Barta's bound for the XXZ model on a 15-site fragment of the triangular lattice

For 15 spins 1/2, H = Σ (−SᵢˣSⱼˣ − SᵢʸSⱼʸ − 0.5 SᵢᶻSⱼᶻ) over 22 bonds: 1–4, 1–5, 2–3, 2–6, 3–6, 4–5, 4–7, 5–7, 5–8, 6–9, 7–8, 7–10, 7–11, 8–9, 8–11, 9–12, 10–11, 10–13, 11–13, 12–14, 12–15, 14–15. Bound the lowest energy E with total Sᶻ = 1/2, and the step from E to the lowest energy with Sᶻ = 3/2.

Bounds are rounded outwards (lower ones down, upper ones up) unless marked “about”, and the stars' minima are rounded down. Errors and the step's range come from the printed bounds.

Every exchange element is −1/2, though the graph has odd loops, so E ≥ min Hψ/ψ for any ψ > 0 on the 6435 configurations with 7 spins down. If a counts antiparallel bonds, ψ = 1 has Hψ/ψ = −2.75 − 0.25a. As a is at most 17 and averages 22×2×7×8/(15×14) = 176/15, −7 ≤ E ≤ −5.683.

Take ψ = tᵃ with t = 1.06. Exchanging an antiparallel bond's spins adds −½t^(the change in a) to the diagonal energy. The worst configuration at each a:
a | configurations | down spins of the worst | Hψ/ψ
17 | 8 | {2,4,5,9,10,11,14} | 1.5 − ½(2 + 4t⁻¹ + 8t⁻² + 3t⁻³) ≥ −6.207
16 | 104 | {1,2,7,8,9,13,14} | 1.25 − ½(6 + 4t⁻¹ + 4t⁻² + 2t⁻³) ≥ −6.257
15 | 439 | {1,2,7,8,9,10,14} | 1 − ½(t + 7 + 6t⁻¹ + t⁻²) ≥ −6.306
14 | 857 | {1,2,8,9,10,11,14} | 0.75 − ½(t² + 3t + 7 + 3t⁻¹) ≥ −6.317
13 | 1158 | {1,2,5,8,9,13,14} | 0.5 − ½(2t³ + t² + 3t + 5 + 2t⁻¹) ≥ −6.287
12 | 1154 | {1,2,5,8,9,12,13} | 0.25 − ½(2t³ + 2t² + 5t + 2 + t⁻¹) ≥ −6.187
11 | 973 | {1,4,6,9,10,12,13} | −½(t⁵ + 4t² + 6t) ≥ −6.097
10 | 742 | {1,4,5,6,9,12,13} | −0.25 − ½(t⁴ + 2t³ + 2t² + 5t) ≥ −5.846
9 | 487 | {4…9,12} | −0.5 − ½(2t⁴ + t³ + t² + 5t) ≥ −5.570
8 | 269 | {2,4…9} | −0.75 − ½(3t⁴ + t³ + t² + 2t + 1) ≥ −5.362
7 | 145 | {1,2,4,5,6,8,9} | −1 − ½(2t⁴ + t³ + t² + 2t + 1) ≥ −4.980
6 | 65 | {1…6,13} | −1.25 − ½(3t⁴ + t³ + t² + t) ≥ −4.832
5 | 26 | {1…7} | −1.5 − ½(2t⁴ + t³ + t² + t) ≥ −4.450
4 | 4 | {1,4,5,7,8,11,13} | −1.75 − ½(t⁵ + t² + t + t⁻¹) ≥ −3.983
3 | 3 | {1,4,5,7,8,10,11} | −2 − ½(t⁵ + t² + t) ≥ −3.761
1 | 1 | {2,3,6,9,12,14,15} | −2.5 − ½(t⁵) ≥ −3.170
So E ≥ −6.317. Raising t worsens the row a = 14, and lowering it a = 15. Numerically, those values of a hold 27% and 16% of the true state's weight.

For comparison, a star of d bonds with Sᶻ = m has its lowest level at −Δ/4 − ½√((d+1)²/4 + (Δ² − 1)m²) if |m| ≤ (d − 1)/2, where Δ = −0.5 is the zz coupling. Its polarized states, at Δd/4, lie higher. H is half the sum of the stars of 2, 3, 4 and 5 bonds around every site, with the minima 0.125 − ½√(1.5² − 0.75×0.5²), 0.125 − 4/4, 0.125 − ½√(2.5² − 0.75×0.5²) and 0.125 − 6/4, so E ≥ ½(−6×0.594 − 5×0.875 − 3×1.107 − 1.375) = −6.3175.

The eigenvector certifies −5.95434 ≤ E ≤ −5.95433. Barta's and Rayleigh's bounds, each optimized, with parameters counted after symmetry and errors relative to that upper end:
  tᵃ (1 parameter): −6.314 (6.0%) and −5.835 (2.0%)
  a factor per bond and site (18 parameters, 0.2 s): −6.205 (4.2%) and −5.913 (0.69%)
  + pairs at distance 2 (29 parameters, 0.6 s): −6.046 (1.5%) and −5.941 (0.22%)
  + all pairs (37 parameters, 0.9 s): −5.987 (0.55%) and −5.9533 (0.017%)
Rayleigh's best t is about 1.140, and at its unrounded value Barta's bound is about −7.0.

With 6 spins down, such functions give [−5.885, −5.8489]. So by them alone the step lies between −5.885 + 5.9533 = 0.0683 and −5.8489 + 5.987 = 0.1381. That sector's eigenvector certifies [−5.85022, −5.85021], and the two eigenvectors narrow the difference to [0.10411, 0.10413].